Boundary terms in a cluster bound for the extended Hubbard model on the square lattice at n = 1

Spin-½ electrons move on an infinite two-dimensional lattice. The bond vectors, in the lattice basis, are (1,0), (0,1). Each site has four bonds.

  H = Σ_bonds [−t T_ij + V q_i q_j] + Σ_sites (U/2) q_i²,

with T_ij = Σ_σ (c†_iσ c_jσ + h.c.) and q_i = n_i − 1. Here t = 1, V = 1.5 and U = 16. There is n = 1 electron per site, and e is the ground-state energy per site.

Take the cluster 00 01 02 10 11 12, with sites numbered 1 to 6 in that order. Sites are named by position, so 10 is the site at (1,0). Which equalities between the means of equivalent operators raise its lower bound on e most, starting from equal weights?

Bounds are rounded outwards (lower ones down, upper ones up). Gaps and percentages come from the printed numbers.

Averaging a ground state over the lattice's symmetries keeps its energy and gives equivalent terms equal means. So if a cluster operator h has the same total coefficient, for each type of term, as one cell of H, then e = ⟨h⟩, which is at least the lowest level λ of h over all sectors of particle number and Sᶻ. Particle–hole symmetry makes a chemical potential unnecessary. A cluster's means refer to the lowest state of h, or to a mixture if there are several. The cluster has the bonds 12 14 23 25 36 45 56. Equal weights give
  h = −(2/7)(T_12 + T_14 + T_23 + T_25 + T_36 + T_45 + T_56) + (4/3)(q_1² + q_2² + q_3² + q_4² + q_5² + q_6²) + (3/7)(q_1 q_2 + q_1 q_4 + q_2 q_3 + q_2 q_5 + q_3 q_6 + q_4 q_5 + q_5 q_6),
and e ≥ −0.6287. The largest sector has 400 states. Some of the means that should agree are (uncertified)
  T_12 0.559, T_14 0.652, T_25 0.432;
  q_1 q_2 −0.031, q_1 q_4 −0.037, q_2 q_5 −0.021.

Upper bounds come from trial states. Uncorrelated sites, filled at random so as to minimize just the on-site terms, have energy 0. A Hartree–Fock state in a doubled cell (local spins up to 0.48, hardly any net spin) gives e ≤ −0.2689. Separate strips holding 7/8 of the bonds, in matrix-product states of bond dimension 120, give e ≤ −0.2761. A gap is the distance from a lower bound to −0.2761, relative to the energy 0.2761 gained over the uncorrelated sites.

If operators F and G are equivalent in the lattice, a multiple of F − G may be added to h, and the best one forces ⟨F⟩ = ⟨G⟩. Below, operators are averaged over the permutations generated by (1 3)(4 6) and (1 4)(2 5)(3 6). We write S_i for the spin at i, Y_ij = Σ_σ (c†_iσ c_jσ + h.c.)(n_i,−σ − n_j,−σ)² and S_ij = ½ c†_i σ c_j + h.c. (σ being the Pauli matrices). For the five types of operator whose means disagree most, among simple ones on up to three orbitals, imposing just the most violated relation gives
  T_14 − T_25, with mean 0.220: e ≥ −0.6219;
  Y_14 − Y_25, with mean 0.216: e ≥ −0.6212;
  S_2·S_5 − S_1·S_4, with mean 0.154: e ≥ −0.6094;
  S_2·S_15 − S_1·S_24, with mean 0.027: e ≥ −0.6279;
  q_2² T_14 − q_1² T_25, with mean 0.027: e ≥ −0.6177.
Each step below makes such trials and keeps the best, reoptimizing all coefficients. An arrow is a translation, and ~ another symmetry.
step | F | G | their sites | ⟨F⟩, ⟨G⟩ before | both after | lower bound | its rise as a share of the starting gap
1 | S_2·S_5 | S_1·S_4 | 01 11 → 00 10 | −0.323, −0.477 | −0.420 | −0.6094 | 5.5%
2 | q_2² T_14 | q_1² T_25 | 01 00 10 ~ 00 01 11 | 0.036, 0.013 | 0.026 | −0.6005 | 2.5%
3 | q_2² T_45 | q_1² T_45 | 01 10 11 ~ 00 10 11 | 0.033, 0.006 | 0.007 | −0.5888 | 3.3%
4 | Y_14 | Y_12 | 00 10 ~ 00 01 | 0.728, 0.407 | 0.496 | −0.5781 | 3.0%
5 | q_1² S_2·S_5 | q_2² S_4·S_5 | 00 01 11 ~ 01 10 11 | −0.013, −0.027 | −0.021 | −0.5439 | 10%
6 | q_2² | q_1² | 01 → 00 | 0.073, 0.059 | 0.065 | −0.5398 | 1.2%
7 | T_12 | T_25 | 00 01 ~ 01 11 | 0.522, 0.333 | 0.486 | −0.5057 | 10%
8 | Y_25 | Y_14 | 01 11 → 00 10 | 0.465, 0.450 | 0.451 | −0.5023 | 1.0%
9 | S_1·S_24 | S_2·S_15 | 00 01 10 ~ 01 00 11 | −0.004, −0.029 | −0.015 | −0.4988 | 1.0%
10 | q_2² S_1·S_5 | q_1² S_2·S_4 | 01 00 11 ~ 00 01 10 | 0.004, 0.0002 | 0.004 | −0.4941 | 1.3%
11 | q_1² S_4·S_5 | q_2² S_4·S_5 | 00 10 11 ~ 01 10 11 | −0.016, −0.020 | −0.020 | −0.4920 | 0.6%
12 | S_2·S_5 | S_1·S_2 | 01 11 ~ 00 01 | −0.370, −0.380 | −0.377 | −0.4920 | 0%

At step 5 the largest mismatch, 0.063 between Y_14 and Y_25, would have gained 0.0008, against 0.0342 for the one kept. Steps 1, 2, 3, 4, 5, 8, 9, 10, 11 and 12 bring in operators that h did not contain. Rounded to three decimals, the final certificate adds to h
  0.012(S_2·S_5 − S_1·S_4) + 0.143(q_2² T_14 − q_1² T_25) + 0.335(q_2² T_45 − q_1² T_45) + 1.306(Y_14 − Y_12) + 0.984(q_1² S_2·S_5 − q_2² S_4·S_5) + 2.938(q_2² − q_1²) + 1.107(T_12 − T_25) + 0.832(Y_25 − Y_14) + 0.364(S_1·S_24 − S_2·S_15) + 2.827(q_2² S_1·S_5 − q_1² S_2·S_4) + 1.345(q_1² S_4·S_5 − q_2² S_4·S_5) + 0.011(S_2·S_5 − S_1·S_2).
With 0, 1, 2, … electrons the lowest levels are about 11.00, 5.38, 2.17, 0.85, −0.450, −0.492, −0.492, −0.492, −0.450, 0.85, 2.17, 5.38, 11.00. The proved minimum gives e ≥ −0.4920.

Optimizing the weights of H's terms imposes 5 relations and gives −0.5212. Whole families, with P_ij = c†_i↑ c†_i↓ c_j↓ c_j↑ + h.c., X_ij = Σ_σ (c†_iσ c_jσ + h.c.)(n_i,−σ − ½) and R_kij = c†_k↑ c†_k↓ (c_i↓ c_j↑ + c_j↓ c_i↑) + h.c., add to that:
family | more relations | lower bound | share of that gap closed
+ q_k² S_i·S_j | 4 | −0.5065 | 6.0%
+ Y_ij | 2 | −0.5105 | 4.4%
+ R_kij | 1 | −0.5145 | 2.7%
+ S_k·S_ij | 1 | −0.5166 | 1.9%
+ S_i·S_j | 2 | −0.5196 | 0.7%
+ q_k² T_ij | 3 | −0.5197 | 0.6%
+ q_k T_ij | 1 | −0.5198 | 0.6%
+ q_i² q_j² | 2 | −0.5199 | 0.5%
+ X_ij | 1 | −0.5202 | 0.4%
+ P_ij | 2 | −0.5209 | 0.1%
+ the families on up to two orbitals together | 9 | −0.5085 | 5.2%
+ the families on up to three orbitals together | 19 | −0.4879 | 14%
The first eight families' largest mismatches at the optimized weights are q_1² S_2·S_5 −0.009 against q_2² S_1·S_4 −0.022; Y_14 0.482 against Y_12 0.456; R_124 0.053 against R_215 0.046; S_1·S_24 0.010 against S_2·S_15 −0.038; S_1·S_2 −0.360 against S_1·S_4 −0.413; q_2² T_45 0.032 against q_2² T_14 0.023; q_2 T_15 −0.046 against q_1 T_24 −0.051; q_1² q_4² 0.027 against q_1² q_2² 0.024.
The last row took 1 s from a warm start, and the twelve chosen relations reach 97% of its gain over their starting point.

The gap 0.2118 of the best bound splits among the terms of H by the difference of their uncertified means:
term | coefficient per site | mean in the bound | in the best trial state | part of the gap
q_i² | 8 | 0.06455 | 0.03484 | −0.2377
T_ij | −2 | 0.46977 | 0.26478 | 0.4100
q_i q_j | 3 | −0.02158 | −0.00846 | 0.0394
These approximate parts add up to 0.2117.

Result: −0.4879 ≤ e ≤ −0.2761, a gap of 77%. The lower bound comes from adding the families on up to three orbitals together, by a separate certificate that is not shown. The best mean-field energy found, −0.2689, is too high by 0.0072 to 0.2190.